Driven two-photon Jaynes–Cummings model: lowest level of a sector

A doublet (σz = ±1, σ₊ = σ₋† = |↑⟩⟨↓|) couples to an untruncated oscillator a. In units of a's quantum,
H = a†a + 1.5σz + 0.1(a²σ₊ + a†²σ₋) + 0.25(σ₊ + σ₋).
Enclose the lowest energy E among the states that H connects to |0,↓⟩ (no quanta).

Bounds are rounded outwards (lower ones down, upper ones up). Gaps, misses and percentage errors come from the printed numbers.

a²σ₊ annihilates |0,↓⟩, and σ₊ and a†²σ₋ alternately generate |0,↓⟩, |0,↑⟩, |2,↓⟩, |2,↑⟩, |4,↓⟩, …. In this chain d(n) = ⟨n|H|n⟩ and β(n) = ⟨n−1|H|n⟩², counting sites from 0.
|2j,↓⟩: d(2j) = 2j − 1.5, β(2j) = 0.01(2j)(2j−1).
|2j,↑⟩: d(2j+1) = 2j + 1.5, β(2j+1) = 0.0625.
Thus d = −1.5, 1.5, 0.5, 3.5, 2.5, 5.5, 4.5, 7.5, … and β = 0, 0.0625, 0.02, 0.0625, 0.12, 0.0625, 0.3, 0.0625, ….

For any weight q > 0, a link can lower the energy by at most qψ(n)² + (β/q)ψ(n−1)², by a completed square. So H ≥ diag R, with R(n) = d(n) − q(n) − β(n+1)/q(n+1) and q(0) = 0. The weights q(2j) = 2j and q(2j+1) = 2.5 give
R(2j) = 2j − 1.5 − 2j − 0.025 = −1.525,
R(2j+1) = 2j + 1.5 − 2.5 − 0.01(2j+1) = 1.98j − 1.01.
So R = −1.525, −1.01, −1.525, 0.97, −1.525, … and E ≥ R(0) = −1.525.

Now keep sites 0 to 3 exact. For the tail, q(2j) = 0.8(2j) and q(2j+1) = 2.5 give
R(2j) = 2j − 1.5 − 0.8(2j) − 0.025 = 0.4j − 1.525,
R(2j+1) = 2j + 1.5 − 2.5 − 0.0125(2j+1) = 1.975j − 1.0125.
Beyond site 3, R(n) ≥ R(4) = −0.725 ≥ x = −1.5209, so there the pivots of H − x, eliminated inwards by p(n) = d(n) − x − β(n+1)/p(n+1), are at least q(n). From q(4) = 3.2, rounding down:
p(3): 5.0209 − 0.12/3.2 → 4.9834
p(2): 2.0209 − 0.0625/4.9834 → 2.0083
p(1): 3.0209 − 0.02/2.0083 → 3.0109
p(0): 0.0209 − 0.0625/3.0109 → 0.0001
All are positive, so E ≥ −1.5209. The state ψ = (50, −4) has Σψ² = 2516 and Σdψ² = −3750 + 24 = −3726, and the links subtract 2(200√0.0625) ≥ 100, so ⟨H⟩ ≤ (−3726 − 100)/2516 ≤ −1.5206.

The coupling lowers the level by S = d(0) − E ≈ 0.0208. Each row is a separate certificate, whose pivots keep more digits than the worked ones.
last site kept | lower (pivots) | upper (chain cut there) | gap/S | time
1 | −1.520777 | −1.520690 | 0.0042 | 4 ms
2 | −1.52075904 | −1.52075818 | 4.1e-5 | 4 ms
3 | −1.5207586057 | −1.5207586024 | 1.6e-7 | 3 ms

The bound −1.525 misses by 20% of S, of which 83% is ⟨R⟩ − R(0) and 17% the dropped squares. Uncertified, ⟨a†a⟩ ≈ 6.81e-5 and ⟨σz⟩ ≈ −0.986.

Second-order perturbation theory about site 0 gives −1.5 − 0.0625/3 ≈ −1.5208333, which is too low by 0.36% of S. Fourth order adds (0.0625/3²)(0.0625/3 − 0.02/2) ≈ 0.0000752, and the sum, −1.5207581, is too high by 0.0024% of S.

With the couplings scaled by λ, new round weights, and the miss and S taken from each row's upper bound:
λ | bound from the least R | E | its miss/S
0.25 | −1.50313 | [−1.50131, −1.50130] | 141%
0.5 | −1.50625 | [−1.50521, −1.50520] | 20%
1.5 | −1.55625 | [−1.54650, −1.54649] | 21%
2 | −1.6000 | [−1.5822, −1.5821] | 22%
3 | −1.68750 | [−1.68177, −1.68176] | 3.2%